6 to 57 fermions held together by a Gaussian well in two dimensions

N identical fermions move in the two-dimensional continuum at zero total momentum, with H = Σpᵢ²/2m + Σv(rᵢⱼ) over all pairs and v(r) = −20 exp(−r²). Units are ħ = m = 1. They have three spin states. Bound the bottom E of the spectrum when these hold 2 + 2 + 2, 5 + 5 + 5, 9 + 9 + 9 or 19 + 19 + 19 particles.

Bounds are rounded outwards (lower ones down, upper ones up), with each boson energy in the summary rounded up. Gaps come from the printed numbers.

Pairs. At zero total momentum H is the sum over pairs of ap² + v with a = 2/N (Hall–Post), so an even pair is above that operator's lowest even level, and an odd pair above its lowest odd one (0 if there is none). Even pairs outnumber odd ones by at most Σ(column − row) over the Young diagram whose columns are the spin populations.
Stars. H is also half the sum, over each choice of a central particle, of the others moving independently around it in ap² + v with a = 1/(N − 1) (Lévy-Leblond). They must fill its levels by Pauli's rule. Let Fₙ be the sum of the lowest n states; labels such as 1p count the levels within a partial wave. A spin state with n particles then contributes [(N − n)Fₙ + nFₙ₋₁]/2.
Upper bounds come from determinants of oscillator orbitals, the lowest being exp(−r²/2s), filled in the order x, y, xx, xy, …. With Q quanta, their internal kinetic energy is (Q + (N − 1))/2s, and their potential energy is a sum of Talmi integrals Iₖ, the means of v in the densities r²ᵏ exp(−r²/2s). As v is concave in r², any tangent α + λr² lies above it, and that solvable problem bounds E from the same side (envelope theory).

N = 2 + 2 + 2. At a = 1/3 the even and odd levels are at least −15.18 and −10.72. The diagram gives 3, so at least 6 of the 15 pairs are odd, and E ≥ 9 × (−15.18) + 6 × (−10.72) ≥ −201.0. At a = 1/5 the lowest states are at or above −16.21 (1s) and −12.62 (1p ×2), so E ≥ 6 F₂ + 3 F₁ = 6 × (−28.83) + 3 × (−16.21) ≥ −221.7. The determinant has Q = 3 and ⟨H⟩ = 4/s + (33/4)I₀ + (9/2)I₁ + (9/4)I₂. At s = 0.08, I₀, I₁, … ≈ −17.2414, −14.8633, −12.8132, so ⟨H⟩ ≈ 50.00 − 237.96 and E ≤ −187.9. The tangent at r = 0.482 has α ≈ −19.54 and λ ≈ 15.85, so E ≤ 15α + 8√(12λ) ≤ −182.7.

N = 5 + 5 + 5. At a = 2/15 the even and odd levels are at least −16.87 and −13.88. The diagram gives −15, so at least 60 of the 105 pairs are odd, and E ≥ 45 × (−16.87) + 60 × (−13.88) ≥ −1592. At a = 1/14 the lowest states are at or above −17.69 (1s), −15.44 (1p ×2), −13.35 (2s) and −13.28 (1d ×2), so E ≥ 15 F₅ + 7.5 F₄ = 15 × (−75.20) + 7.5 × (−61.92) ≥ −1593. The determinant has Q = 18 and ⟨H⟩ = 16/s + (2043/64)I₀ + (723/16)I₁ + (105/32)I₂ + (243/16)I₃ + (603/64)I₄. At s = 0.049, I₀, I₁, … ≈ −18.21, −16.59, −15.11, −13.76, −12.53, so ⟨H⟩ ≈ 327 − 1708 and E ≤ −1381. The tangent at r = 0.455 has α ≈ −19.626 and λ ≈ 16.260, so E ≤ 105α + 32√(30λ) ≤ −1353.

N = 9 + 9 + 9. At a = 2/27 the even and odd levels are at least −17.65 and −15.36. The diagram gives −81, so at least 216 of the 351 pairs are odd, and E ≥ 135 × (−17.65) + 216 × (−15.36) ≥ −5701. At a = 1/26 the lowest states are at or above −18.29 (1s), −16.61 (1p ×2), −15.02 (2s), −14.98 (1d ×2), −13.46 (2p ×2) and −13.38 (1f ×2), so E ≥ 27 F₉ + 13.5 F₈ = 27 × (−136.79) + 13.5 × (−123.41) ≥ −5360. The determinant has Q = 51 and ⟨H⟩ = 38.5/s + ⟨V⟩. At s = 0.0363, ⟨H⟩ ≈ 1061 − 5752 and E ≤ −4691. The tangent at r = 0.446 has α ≈ −19.653 and λ ≈ 16.392, so E ≤ 351α + 77√(54λ) ≤ −4607.

N = 19 + 19 + 19. At a = 2/57 the even and odd levels are at least −18.36 and −16.76. The diagram gives −456, so at least 1026 of the 1596 pairs are odd, and E ≥ 570 × (−18.36) + 1026 × (−16.76) ≥ −27661. At a = 1/56 the lowest states are at or above −18.83 (1s), −17.67 (1p ×2), −16.55 (2s), −16.53 (1d ×2), −15.44 (2p ×2), −15.41 (1f ×2), −14.38 (3s), −14.36 (2d ×2), −14.30 (1g ×2), −13.33 (3p ×2) and −13.29 (2f ×2), so E ≥ 57 F₁₉ + 28.5 F₁₈ = 57 × (−290.42) + 28.5 × (−277.13) ≥ −24453. The determinant has Q = 180 and ⟨H⟩ = 118/s + ⟨V⟩. At s = 0.0249, ⟨H⟩ ≈ 4739 − 26273 and E ≤ −21534. The tangent at r = 0.442 has α ≈ −19.6646 and λ ≈ 16.4507, so E ≤ 1596α + 236√(114λ) ≤ −21164.

Summary. The first bound puts every pair in the even level. The gap is between the best lower bound and the upper one, relative to the size of the lower bound.
N | no Pauli rule | parity | stars | upper bound | gap
2 + 2 + 2 | −227.7 | −201.0 | −221.7 | −187.9 | 6.5% (parity)
5 + 5 + 5 | −1772 | −1592 | −1593 | −1381 | 13% (parity)
9 + 9 + 9 | −6196 | −5701 | −5360 | −4691 | 12% (stars)
19 + 19 + 19 | −29303 | −27661 | −24453 | −21534 | 12% (stars)
Subtracting the energy of a Gaussian state of as many bosons proves that antisymmetry costs at least −201.0 + 227.5 = 26.5 for N = 6, −1592 + 1771 = 179 for N = 15, −5360 + 6191 = 831 for N = 27 and −24453 + 29302 = 4849 for N = 57.